A particle in a convex octagon

The vertices are A(5, 0), B(7, 0), C(8, 2), D(7, 5), E(4, 6), F(1, 4), G(0, 3) and H(0, 2). Bound the lowest eigenvalue λ of the continuum −∇² with hard walls.

Bounds are rounded outwards (lower ones down, upper ones up), and mean energies are rounded up. Gaps and errors come from the printed bounds.

Each side has a linear function d that vanishes on it, and a point's distance from it is d/|∇d|.

side | function | length | value at (5, 3) | length/distance
AB | d₁ = y | 2 | 3 | 2/3
BC | d₂ = y + 14 − 2x | √5 | 7 | 5/7
CD | d₃ = 26 − 3x − y | √10 | 8 | 5/4
DE | d₄ = 22 − x − 3y | √10 | 8 | 5/4
EF | d₅ = 2x + 10 − 3y | √13 | 11 | 13/11
FG | d₆ = x + 3 − y | √2 | 5 | 2/5
GH | d₇ = x | 1 | 5 | 1/5
HA | d₈ = 2x + 5y − 10 | √29 | 15 | 29/15

The area is S = 32.5, the perimeter P = 21.966, and the last column adds up to Q = 7.5961. As d₃ + 13d₄ + 8d₈ = 232, the inradius is R ≤ 232/(√10 + 13√10 + 8√29) ≤ 2.656. With j = 2.4048255… the first zero of J₀, the classical inequalities for convex regions give:

name | inequality | bound
Hersch | λ ≥ (π/2R)² | 0.3497
Makai | λ ≥ (πP/4S)² | 0.2817
Faber–Krahn | λ ≥ πj²/S | 0.5590
Pólya–Szegő | λ ≤ j²Q/2S | 0.6759
Pólya | λ ≤ (πP/2S)² | 1.128

Next, |∇ψ|² = (1/13)(2∂xψ + 3∂yψ)² + (1/13)(3∂xψ − 2∂yψ)². The longest chords in these directions are (29/19)×(2, 3) (between D and (75/19, 8/19)) and 2×(3, −2) (between F and B). On a chord t×v, the squared derivative along v costs at least π²/t², so λ ≥ π²(361/10933 + 1/52) ≥ 0.5156.

Barta's bound is the infimum of −∇²φ/φ for a positive φ. With φ = d₁^0.2 d₂^0.8 d₃^0.3 d₄^0.8 d₅^0.3 d₆^0.4 d₇^0.6 d₈^0.8 that ratio is

0.16/d₁² + 0.8/d₂² + 2.1/d₃² + 1.6/d₄² + 2.73/d₅² + 0.48/d₆² + 0.24/d₇² + 4.64/d₈² − 0.32/(d₁d₂) + 0.12/(d₁d₃) + 0.96/(d₁d₄) + 0.36/(d₁d₅) + 0.16/(d₁d₆) − 1.6/(d₁d₈) − 2.4/(d₂d₃) + 1.28/(d₂d₄) + 3.36/(d₂d₅) + 1.92/(d₂d₆) + 1.92/(d₂d₇) − 1.28/(d₂d₈) − 2.88/(d₃d₄) + 0.54/(d₃d₅) + 0.48/(d₃d₆) + 1.08/(d₃d₇) + 5.28/(d₃d₈) − 3.36/(d₄d₅) − 1.28/(d₄d₆) + 0.96/(d₄d₇) + 21.76/(d₄d₈) − 1.2/(d₅d₆) − 0.72/(d₅d₇) + 5.28/(d₅d₈) − 0.48/(d₆d₇) + 1.92/(d₆d₈) − 1.92/(d₇d₈).

Exact Bernstein coefficients on 18 triangles show it to be at least 0.451. At (4.5, 3.2), where d = (3.2, 8.2, 9.3, 7.9, 9.4, 4.3, 4.5, 15), it is 0.4524. This bound is below Faber–Krahn's.

Crouzeix–Raviart elements prove λ₂ ≥ 1.31, so Temple's bound is mean − variance/(1.31 − mean). The trial states are d₁d₂d₃d₄d₅d₆d₇d₈ times a polynomial. The mean energy and variance below belong to the polynomial that is best for Temple, and Rayleigh's upper bound has its own.

degree | terms | mean | variance | Temple | Rayleigh | gap/Rayleigh | time
0 | 1 | 0.6885 | 0.3049 | 0.1979 | 0.6885 | 71% | 6 ms
1 | 3 | 0.6845 | 0.2922 | 0.2173 | 0.6823 | 68% | 7 ms
2 | 6 | 0.66382 | 0.247 | 0.2815 | 0.6400 | 56% | 9 ms
4 | 15 | 0.66017 | 0.1885 | 0.3700 | 0.6268 | 41% | 10 ms
6 | 28 | 0.6554 | 0.1498 | 0.4265 | 0.6226 | 31% | 20 ms
8 | 45 | 0.6520 | 0.1196 | 0.4702 | 0.6210 | 24% | 40 ms

Lehmann–Goerisch with 996 quintic finite-element functions gives 0.6195382 ≤ λ ≤ 0.6195392. Measured from the latter, Temple's error at degree 8 is about 100 times Rayleigh's. At F, with 168.7°, ψ grows as r^1.07, but these polynomials as r².